The head of the 3 ← 0 band of ¹²⁷I⁸¹Br

For the ¹Σ⁺ state of ¹²⁷I⁸¹Br, let ρ = r/(2.496 Å) > 0 be the scaled bond length and z = 1 − 1/ρ. At rotational quantum number J, in cm⁻¹,

H_J = 0.05476(−d²/dρ² + J(J + 1)/ρ²) + V, V = 314200z² − 522000z³ − 370000z⁴ − 1390000z⁵ + 31000000z⁶.

The constant B = 0.05476 belongs to the reduced mass 49.411 u. V was fitted to CCSD(T)/def2-TZVPP energies from 2.30 to 2.80 Å (rms error 0.9 cm⁻¹ about its unrounded minimum) and made to keep a single well outside that range; the rounded numbers define H_J.

Its eigenvalues are E(v, J), v = 0, 1, …. The R branch has lines R(J) = E(3, J + 1) − E(0, J). Find a J at which they stop rising and turn back, and prove it. All claims are about this model, not about experiment.

Bounds, including derived ones, are rounded outwards (lower ones down, upper ones up). Widths come from the rounded bounds, not all of which are printed.

An uncertified grid solution has rotational constants B₀ = 0.0546684 and B₃ = 0.0541114. With m = J + 1 the lines are then near 777.33 + 0.1087798m − 0.000557m², highest at J ≈ 96.6. The centrifugal term −4Dm³, with D = 0.05476²/314200 = 9.54×10⁻⁹, moves this to 95.7, and the grid's own lines peak at J = 95. A proof needs opposite signs for

R(95) − R(94) = E(3, 96) − E(3, 95) − E(0, 95) + E(0, 94),
R(96) − R(95) = E(3, 97) − E(3, 96) − E(0, 96) + E(0, 95).

Upper bounds alone decide neither. Sharp lower bounds up to v = 3 need a rough one on v = 4. Sturm's theorem gives V ≥ 232000z² on z < 1. This Kratzer potential has the exact levels 232000·(1 − g/n²), with g = 232000/0.05476 = 4236669.10 and n = v + ½ + √(g + (J + ½)²). Hence E(4, 94) ≥ 1495.9 (n = 2064.985222), E(4, 95) ≥ 1506.2 (n = 2065.031327), E(4, 96) ≥ 1516.6 (n = 2065.077917) and E(4, 97) ≥ 1527.1 (n = 2065.124991).

At J = 96, the 4 functions ρ^(2362.9 + k) exp(−2350ρ), k = 0, 1, 2, 3, have Ritz values θ = 639.1906, 898.2693, 1155.7617, 1411.7235, rounded up. The residuals (H − θᵢ)φᵢ of the Ritz vectors have the Gram matrix

G ≈ [1.15649, −8.53923, 1.06820, 1.30215; −8.53923, 64.1823, −19.0867, 3.52907; 1.06820, −19.0867, 158.939, −42.4234; 1.30215, 3.52907, −42.4234, 313.254].

The distances to 1516.6 are d = 877.409, 618.331, 360.838, 104.877. Lehmann's lower bounds are the eigenvalues of the matrix form of Temple's formula,

θᵢδᵢⱼ − Gᵢⱼ/√(dᵢdⱼ) ≈ [639.1892, 0.0116, −0.0019, −0.0043; 0.0116, 898.1654, 0.0404, −0.0139; −0.0019, 0.0404, 1155.3212, 0.2181; −0.0043, −0.0139, 0.2181, 1408.7365],

namely E(0, 96) ≥ 639.1892, E(1, 96) ≥ 898.1654, E(2, 96) ≥ 1155.3210 and E(3, 96) ≥ 1408.7367.

The table's first two rows take their upper bounds from ρ^2362.9 to ρ^2365.9, times exp(−2350ρ), and each later row adds one power at either end. Widths of enclosures are relative to 2B = 0.10952, the spacing of lines near the band's origin. Bounds that are not printed are kept to 7 decimals. Lehmann's times leave out optimizing the Kratzer potential and the exponents.

lower bounds | width of E(0, 96) | width of E(3, 96) | R(95) − R(94) | R(96) − R(95) | time
Kratzer | 16500% | 108000% | [−137, 137] | [−137, 137] | 300 ms
Lehmann, 4 functions | 1.3% | 2730% | [−3.0, 3.0] | [−3.0, 3.0] | 20 ms
Lehmann, 6 functions | 0.0076% | 2660% | [−3.0, 3.0] | [−3.0, 3.0] | 30 ms
Lehmann, 8 functions | 9.1×10⁻⁵% | 4.9% | [−0.005, 0.007] | [−0.006, 0.006] | 30 ms
Lehmann, 10 functions | 9.1×10⁻⁵% | 0.090% | [0.00071, 0.00091] | [−0.00045, −0.00023] | 40 ms
Lehmann, 12 functions | 9.1×10⁻⁵% | 0.0049% | [0.000809, 0.000820] | [−0.000344, −0.000333] | 50 ms
Lehmann, 14 functions | 9.1×10⁻⁵% | 9.1×10⁻⁵% | [0.0008142, 0.0008146] | [−0.0003387, −0.0003383] | 50 ms

Both signs are first decided with 10 functions. The last row gives

J | E(0, J) | E(3, J + 1) | R(J)
94 | [618.3728963, 618.3728964] | [1400.9649097, 1400.9649098] | [782.5920133, 782.5920135]
95 | [628.7270130, 628.7270131] | [1411.3198408, 1411.3198409] | [782.5928277, 782.5928279]
96 | [639.1894160, 639.1894161] | [1421.7819053, 1421.7819054] | [782.5924892, 782.5924894]

So the R branch of ¹²⁷I⁸¹Br turns back at J = 95, about 5.26 cm⁻¹ above the band's origin. The rigid estimate 96.6 is 2 lines too late, and the corrected one, 95.7, is 1 line too late.

Gaps and ratios use the printed bounds unless stated. Intermediate decimals and uncertified values are each rounded from full precision, but the formula for the lines and both estimates of J use the printed constants.